²⁴Ne in the d5/2–s1/2–d3/2 shell model with pairing and quadrupole forces

²⁴Ne is modelled as two protons and six neutrons outside an inert ¹⁶O core, in the finite basis of the orbits 0d5/2, 1s1/2 and 0d3/2 at ε = 0, 0.9 and 5.1 MeV. They interact only through isovector pairing of time-reversed states, with G = 0.5 MeV (so that a J = 0 pair in one orbit gains (j + ½)G), and the force −0.4 MeV·(r₁r₂/b²)² P₂(cos θ₁₂) between distinct nucleons, for oscillator orbitals of length b. Bound the ground-state energy E, the lowest of 7,562 levels.

Bounds are rounded outwards (lower ones down, upper ones up). Gaps come from the printed numbers.

Diagonal elements of the interaction V, in MeV:
d5/2–d5/2, J = 0…5: −2.62, −0.74, −0.11, 0.46, 0.56, −0.40
d5/2–s1/2, J = 2, 3: 0.16, −0.80 (T = 0) and −0.16, 0.80 (T = 1)
d5/2–d3/2, J = 1…4: −0.87, 0.30, 0.43, −0.40 (T = 0) and −0.70, −0.08, 0.80, −0.16 (T = 1)
s1/2–s1/2, J = 0, 1: −0.50, 0
s1/2–d3/2, J = 1, 2: −0.80, −0.16 (T = 0) and 0.80, 0.16 (T = 1)
d3/2–d3/2, J = 0…3: −1.98, −0.20, 0.59, −0.20
Between J = 0 pairs in d5/2, s1/2, d3/2, V ≈ [−2.62, −2.25, −1.57; −2.25, −0.50, −1.84; −1.57, −1.84, −1.98].

Average over all determinants of protons (d5/2)², neutrons (d5/2)⁶. Pair counts times means of the unrounded V, isospin 0 then 1, are 7·(−0.160) + 21·0.124 for d5/2–d5/2. With Σε = 0, this centroid gives E ≤ 1.49.

H is the sum over 28 pairs of V + (ε₁ + ε₂)/7, whose lowest eigenvalues, with their (J, T), are at least −5.139 (0, 1), −2.204 (1, 0), −1.680 (3, 0) and −1.470 (2, 1). So E ≥ 28·(−5.139) ≥ −143.90. By Yang's bound one pair state holds at most 8·18/(2·24) = 3 pairs, so filling the multiplets gives E ≥ 9·(−5.139) + 9·(−2.204) + 10·(−1.680) ≥ −82.89.

Minimizing ⟨H⟩ over two-body density matrices that obey necessary conditions gives a lower bound. Coupled to good angular momentum, the matrix has 63 entries, with ⟨T²⟩ ≥ 6. D, Q and G require ⟨O†O⟩ ≥ 0 for O = aa, a†a† and a†a, and T1 and T2 require ⟨O†O + OO†⟩ ≥ 0 for a†a†a† and a†a†a, in blocks labelled by the rank and isospin of O. Where a row's optimum clearly violates a block not yet imposed, one is named. The last row gives up isospin averaging, to fix exactly Z = 2 valence protons.
conditions | blocks, largest size | E ≥ | gap | violated eigenvalue | time
D | 10, 5 | −143.89 | 1237% | G(1, 0): −3.1 | 20 ms
DQ | 20, 5 | −143.88 | 1237% | G(1, 0): −3.0 | 30 ms
DG | 22, 8 | −19.53 | 93% | T2(1/2, 1/2): −0.21 | 40 ms
DQG | 32, 8 | −19.53 | 93% | T2(1/2, 1/2): −0.21 | 50 ms
+T1 | 45, 22 | −18.19 | 81% | T2(1/2, 1/2): −0.13 | 0.1 s
+T2 | 60, 66 | −12.44 | 28% | – | 0.8 s
+sharp Z | 64, 130 | −10.61 | 11% | – | 21 s
From above, Hartree–Fock (0.1 s) gives −4.06 and diagonalization (7,562 states, 0.2 s) gives −9.38. So −10.61 ≤ E ≤ −9.38 MeV, with the lower bound from the +sharp Z row, whose own certificate isn't printed. Gaps to that upper bound are shares of 10.87 MeV, the trial state's gain below the centroid.

In the trial state, the DQG certificate's squares make up its gap of 10.15 MeV (G 51%, D 49%). Of its 12 G blocks, these matter most. Listed, from unrounded values, are the lowest eigenvalue at the DQ optimum, the MeV lost if the block is dropped, its squares' value in the trial state, and the main transitions in its leading square.
block | eigenvalue | loss | value | transitions
(1, 0) | −3.00 | 11 | 0.40 | 40% d5/2→d5/2, 38% d3/2→d3/2, 21% d3/2→d5/2
(3, 0) | −2.55 | 4.6 | 0.92 | 27% s1/2→d5/2, 27% d5/2→s1/2, 25% d5/2→d5/2
(2, 0) | −2.55 | 1.9 | 1.70 | 76% d3/2→d5/2, 13% d5/2→d5/2
(1, 1) | −0.67 | 1.1 | 1.76 | 51% d3/2→d5/2, 25% s1/2→s1/2, 12% d5/2→d5/2
(5, 0) | −2.18 | 0.40 | 0.28 | 100% d5/2→d5/2
(4, 0) | −1.63 | 0.064 | 0.10 | 82% d3/2→d5/2, 18% d5/2→d3/2

The orbits' occupations (uncertified), and the number of pairs in the fullest J = 0 isotriplet, with I the total spin:
optimum | d5/2 | s1/2 | d3/2 | pairs | ⟨I²⟩
DQ | 4.36 | 2.00 | 1.64 | 28.00 | −274.8
DQG | 4.90 | 1.59 | 1.51 | 3.06 | 0.0
+T1 | 4.75 | 1.45 | 1.81 | 3.05 | 0.0
+T2 | 5.69 | 1.37 | 0.94 | 2.28 | 1.1
Hartree–Fock | 5.07 | 1.63 | 1.30 | 1.00 | 17.3
diagonalization | 5.46 | 1.60 | 0.94 | 2.30 | 0

Neighbouring nuclei, with the same H, have these two lower bounds and upper bound:
nucleus | DQG | +T2, proton number fixed exactly | E ≤
²²Ne | −18.55 | −14.10 | −13.34
²³Ne | −19.63 | −13.02 | −9.68
²⁴Ne | −19.53 | −10.61 | −9.38
²⁵Ne | −17.99 | −6.93 | −3.05
²⁶Ne | −15.11 | −2.04 | −1.23
Removing a neutron from ²⁴Ne changes E by −3.64 to 0.93 MeV. E(²³Ne) + E(²⁵Ne) − 2E(²⁴Ne) is between −1.19 and 8.49, which leaves its sign open.